A ladder of bounds on the lowest ¹Σ⁺, ³Σ⁺ and ³Π levels of HeH₃³⁺ (line with spacings R, 2R/3 and R, R = 1.5 bohr)

Two electrons move in the continuum around fixed nuclei: He, H(1), H(2) and H(3) lie on a line in that order, with spacings R, 2R/3 and R, where R = 1.5. In atomic units Ĥ = h₁ + h₂ + 1/r₁₂, with h = −∇²/2 − 2/r_He − 1/r_H(1) − 1/r_H(2) − 1/r_H(3). Energies omit the nuclear repulsion, 1/1 + 1/1.5 + 2/1.5 + 1/2.5 + 2/2.5 + 2/4 = 4.7. The point group is C∞v, of whose rotations about the z axis only multiples of 45° are used to sort the states. In each of the sectors ¹Σ⁺ (totally symmetric), ³Σ⁺ and ³Π (transforming like x), the levels are E₀ ≤ E₁ ≤ …, with each multiplet counted once. Enclose E₀.

Bounds are rounded outwards (lower ones and ρ down, upper ones up). Percentage gaps come from the printed numbers.

The simplest bound unites the centres. With the hydrogen-like g_A = −∇²/2 − 5/r_A, h = (2/5)g_He + (1/5)g_H(1) + (1/5)g_H(2) + (1/5)g_H(3), so dropping the repulsion and filling each g's shells gives at least −25 for singlets (1s²) and −15.625 for triplets (1s 2s). The states of h below −0.661 are counted by the eigenvalues above 1 of its Birman–Schwinger kernel. Expanding that in 2024 Sturmians, with a bound on the rest, shows that eigenvalue number 26 is at most 0.977, so there are only 25: 9×σ + 5×π + 2×δ + φ. Gaussian orbitals |i⟩ approximate those, and δ + 4×σ + 3×π more allow for correlation. Bounds on their residuals prove h ≥ Σ eᵢ|i⟩⟨i| − 0.661(1 − P), where P projects on all 37. These are the main ones used below, with their radius about the centre of charge, their mean inverse distance from each kind of centre (which shows where they sit) and their e:

orbital | √⟨r²⟩ | ⟨1/r_He⟩ | ⟨1/r_H(1)⟩ | ⟨1/r_H(2)⟩ | ⟨1/r_H(3)⟩ | e
1σ | 1.55 | 1.71 | 0.90 | 0.54 | 0.29 | −3.431
2σ | 1.42 | 0.81 | 1.06 | 1.18 | 0.53 | −2.798
3σ | 2.17 | 0.51 | 0.74 | 0.73 | 0.96 | −1.973
1π | 2.01 | 0.55 | 0.63 | 0.53 | 0.34 | −1.707
4σ | 2.8 | 0.52 | 0.47 | 0.44 | 0.28 | −1.374
2π | 2.6 | 0.46 | 0.45 | 0.48 | 0.41 | −1.278
3π | 3.9 | 0.32 | 0.38 | 0.34 | 0.28 | −0.942

¹Σ⁺ has 13·14/2 (σ⊗σ) + 8·9/2 (π⊗π) + 3·4/2 (δ⊗δ) + 1·2/2 (φ⊗φ) = 134 configurations. ³Σ⁺ has 13·12/2 (σ⊗σ) + 8·7/2 (π⊗π) + 3·2/2 (δ⊗δ) = 109 configurations. ³Π has 13·8 (σ⊗π) + 8·3 (π⊗δ) + 3·1 (δ⊗φ) = 131 configurations. Without repulsion a configuration has its bare energy, the sum of its e. A state with an electron outside P is only known to lie above −3.431 − 0.661 = −4.092, a ceiling on every bound from these orbitals. Bazley's projection restores part of the repulsion: by Cauchy–Schwarz, 1/r₁₂ is at least the operator that is (Q r₁₂ Q)⁻¹ on a set Q of configurations and 0 elsewhere, so that replacement lowers every level.

Alone in Q, a configuration is lifted by 1/⟨r₁₂⟩, which is less than its true ⟨1/r₁₂⟩, while the others stay at their bare energies. The lowest few are:

sector | configuration | bare | ⟨r₁₂⟩ | bare + 1/⟨r₁₂⟩ | ⟨1/r₁₂⟩
¹Σ⁺ | (1σ)² | −3.431 − 3.431 = −6.862 | 1.294 | −6.09 | 1.07
¹Σ⁺ | 1σ 2σ | −3.431 − 2.798 = −6.229 | 1.734 | −5.65 | 0.862
¹Σ⁺ | (2σ)² | −2.798 − 2.798 = −5.596 | 1.765 | −5.03 | 0.808
¹Σ⁺ | 1σ 3σ | −3.431 − 1.973 = −5.404 | 2.822 | −5.05 | 0.553
³Σ⁺ | 1σ 2σ | −3.431 − 2.798 = −6.229 | 2.299 | −5.79 | 0.496
³Σ⁺ | 1σ 3σ | −3.431 − 1.973 = −5.404 | 2.921 | −5.06 | 0.425
³Σ⁺ | 1σ 4σ | −3.431 − 1.374 = −4.805 | 2.738 | −4.44 | 0.423
³Σ⁺ | 2σ 3σ | −2.798 − 1.973 = −4.771 | 2.561 | −4.38 | 0.479
³Π | 1σ 1π | −3.431 − 1.707 = −5.138 | 2.297 | −4.70 | 0.511
³Π | 1σ 2π | −3.431 − 1.278 = −4.709 | 2.898 | −4.36 | 0.423
³Π | 2σ 1π | −2.798 − 1.707 = −4.505 | 2.366 | −4.08 | 0.494
³Π | 1σ 3π | −3.431 − 0.942 = −4.373 | 3.856 | −4.11 | 0.320

With Q made of all configurations of the lowest orbitals (35 s in all), each sector's first two levels are bounded as follows:

orbitals | size of Q in ¹Σ⁺ | E₀ ≥ | E₁ ≥ | size of Q in ³Σ⁺ | E₀ ≥ | E₁ ≥ | size of Q in ³Π | E₀ ≥ | E₁ ≥
1 | 1 | −6.229 | −6.090 | 0 | −6.229 | −5.404 | 0 | −5.138 | −4.709
2 | 3 | −6.089 | −5.559 | 1 | −5.795 | −5.404 | 0 | −5.138 | −4.709
3 | 6 | −6.083 | −5.543 | 3 | −5.779 | −5.040 | 0 | −5.138 | −4.709
5 | 7 | −6.079 | −5.543 | 3 | −5.779 | −5.040 | 3 | −4.709 | −4.702
7 | 16 | −6.066 | −5.534 | 10 | −5.772 | −5.025 | 5 | −4.709 | −4.698
12 | 25 | −6.063 | −5.523 | 16 | −5.770 | −5.021 | 14 | −4.693 | −4.373
18 | 47 | −6.059 | −5.520 | 34 | −5.769 | −5.019 | 36 | −4.686 | −4.339
25 | 64 | −6.058 | −5.519 | 47 | −5.768 | −5.018 | 57 | −4.685 | −4.334
31 | 94 | −6.051 | −5.505 | 73 | −5.764 | −5.012 | 87 | −4.679 | −4.333
37 | 134 | −6.029 | −5.479 | 109 | −5.761 | −5.009 | 131 | −4.673 | −4.323

For a normalized ψ of K symmetrized correlated Gaussians, λ = ⟨Ĥ⟩ is an upper bound and r = (Ĥ − λ)ψ is the residual. If λ < ρ ≤ E₁, then (Ĥ − E₀)(Ĥ − ρ) ≥ 0, which gives Temple's E₀ ≥ λ − ‖r‖²/(ρ − λ). Even with half its kinetic energy, h is certified to stay above −6.1. So with T the electrons' kinetic energy and any s > 0, Ĥ + c ≥ (T + s)/2 for c = 12.2 + s/2. Dividing the product by Ĥ + c discounts the residual's short wavelengths, and gives the weighted bound E₀ ≥ λ − μ(ρ + c)/(ρ − λ) for a certified μ ≥ 2⟨r|(T + s)⁻¹|r⟩. Both norms are rounded up far enough to cover the rounding of λ.

¹Σ⁺ has ρ = −5.479, s = 2 and c = 13.2:

K | λ | ‖r‖² | μ | Temple's bound | weighted bound | seconds
4 | −5.867 | 4.86 | 0.214 | −18.4 | −10.126 | 0.1
8 | −5.955 | 3.65 | 0.0835 | −13.63 | −7.310 | 0.2
16 | −5.984 | 2.35 | 0.0270 | −10.64 | −6.397 | 0.6
32 | −5.9943 | 1.23 | 0.00630 | −8.39 | −6.0887 | 1.1
64 | −5.9964 | 0.581 | 0.000953 | −7.12 | −6.0107 | 2.8
128 | −5.99679 | 0.225 | 9.28×10⁻⁵ | −6.432 | −5.99818 | 10
256 | −5.996830 | 0.0971 | 8.78×10⁻⁶ | −6.185 | −5.996961 | 37

In the last row ρ − λ = 0.517830, so the weighted bound subtracts 8.78×10⁻⁶·7.721/0.517830 ≤ 0.000131.

³Σ⁺ has ρ = −5.009, s = 2 and c = 13.2:

K | λ | ‖r‖² | μ | Temple's bound | weighted bound | seconds
4 | −5.646 | 5.45 | 0.190 | −14.21 | −8.090 | 0.09
8 | −5.714 | 3.28 | 0.0700 | −10.37 | −6.528 | 0.2
16 | −5.741 | 2.45 | 0.0204 | −9.09 | −5.970 | 0.5
32 | −5.7492 | 1.02 | 0.00464 | −7.13 | −5.8006 | 1.2
64 | −5.75082 | 0.434 | 0.000635 | −6.336 | −5.75784 | 3.2
128 | −5.751054 | 0.207 | 6.62×10⁻⁵ | −6.031 | −5.751785 | 12
256 | −5.7510771 | 0.0802 | 5.89×10⁻⁶ | −5.860 | −5.7511422 | 44

In the last row ρ − λ = 0.7420771, so the weighted bound subtracts 5.89×10⁻⁶·8.191/0.7420771 ≤ 0.0000651.

³Π has ρ = −4.323, s = 2 and c = 13.2 (its Gaussians also reach ³Φ, which Bazley's bound puts above −4.092):

K | λ | ‖r‖² | μ | Temple's bound | weighted bound | seconds
4 | −4.598 | 2.69 | 0.0850 | −14.38 | −7.342 | 0.2
8 | −4.642 | 2.05 | 0.0394 | −11.07 | −5.739 | 0.4
16 | −4.659 | 1.40 | 0.0131 | −8.83 | −5.006 | 0.8
32 | −4.6648 | 0.786 | 0.00346 | −6.97 | −4.7547 | 2.0
64 | −4.6660 | 0.417 | 0.000712 | −5.89 | −4.6845 | 5.3
128 | −4.66632 | 0.176 | 0.000144 | −5.179 | −4.67005 | 17
256 | −4.666371 | 0.0620 | 2.70×10⁻⁵ | −4.847 | −4.667070 | 61

In the last row ρ − λ = 0.343371, so the weighted bound subtracts 2.70×10⁻⁵·8.877/0.343371 ≤ 0.000699.

Here are the lower bounds together. In brackets is each one's gap to the best upper bound, relative to the ionization energy (the ion's ground energy, from a separate trial function, less this level's upper bound: −3.429 + 5.996 = 2.567 for ¹Σ⁺, −3.429 + 5.751 = 2.322 for ³Σ⁺, −3.429 + 4.666 = 1.237 for ³Π).

method | ¹Σ⁺ | ³Σ⁺ | ³Π
united centres | −25 (740%) | −15.625 (425%) | −15.625 (886%)
bare | −6.862 (34%) | −6.229 (21%) | −5.138 (38%)
Bazley, one configuration | −6.229 (9.0%) | −5.795 (1.9%) | −4.709 (3.4%)
Bazley, 37 orbitals | −6.029 (1.3%) | −5.761 (0.43%) | −4.673 (0.54%)
Temple | −6.185 (7.3%) | −5.860 (4.7%) | −4.847 (15%)
weighted | −5.996961 (0.0051%) | −5.7511422 (0.0028%) | −4.667070 (0.057%)
E₀ ∈ | [−5.996961, −5.996830] | [−5.7511422, −5.7510771] | [−4.667070, −4.666371]

³Σ⁺ − ¹Σ⁺ is in [0.2456878, 0.2458839], and the first row whose bound on ³Σ⁺ proves that order is "Bazley, one configuration". ³Π − ¹Σ⁺ is in [1.329760, 1.330590], and the first row whose bound on ³Π proves that order is "bare". Adding 4.7 for the centres puts ¹Σ⁺ above −1.297, at least 1.550 above separated ground-state He + H⁺ + H⁺ + H⁺ (at most −(2 − 5/16)² ≤ −2.847, by a screened 1s² trial function). Adding 4.7 for the centres puts ³Σ⁺ above −1.052, at least 1.448 above separated ground-state He⁺ + H + H⁺ + H⁺ (−2 − 1/2 = −2.5). The lowest triplet is ³Σ⁺, as the same methods give ³Π ≥ −4.667070, ³Δ ≥ −4.147 and at least −4.092 in every other sector. The last trial functions have these means, which are not bounds (Σ runs over the electrons, and equivalent centres are averaged):

state | kinetic energy | r₁₂ | 1/r₁₂ | Σ1/r_He | Σ1/r_H(1) | Σ1/r_H(2) | Σ1/r_H(3)
¹Σ⁺ | 2.758 | 1.90 | 0.681 | 2.647 | 1.971 | 1.450 | 0.721
³Σ⁺ | 3.158 | 2.51 | 0.450 | 2.461 | 1.817 | 1.730 | 0.892
³Π | 2.436 | 2.71 | 0.429 | 2.176 | 1.446 | 1.066 | 0.668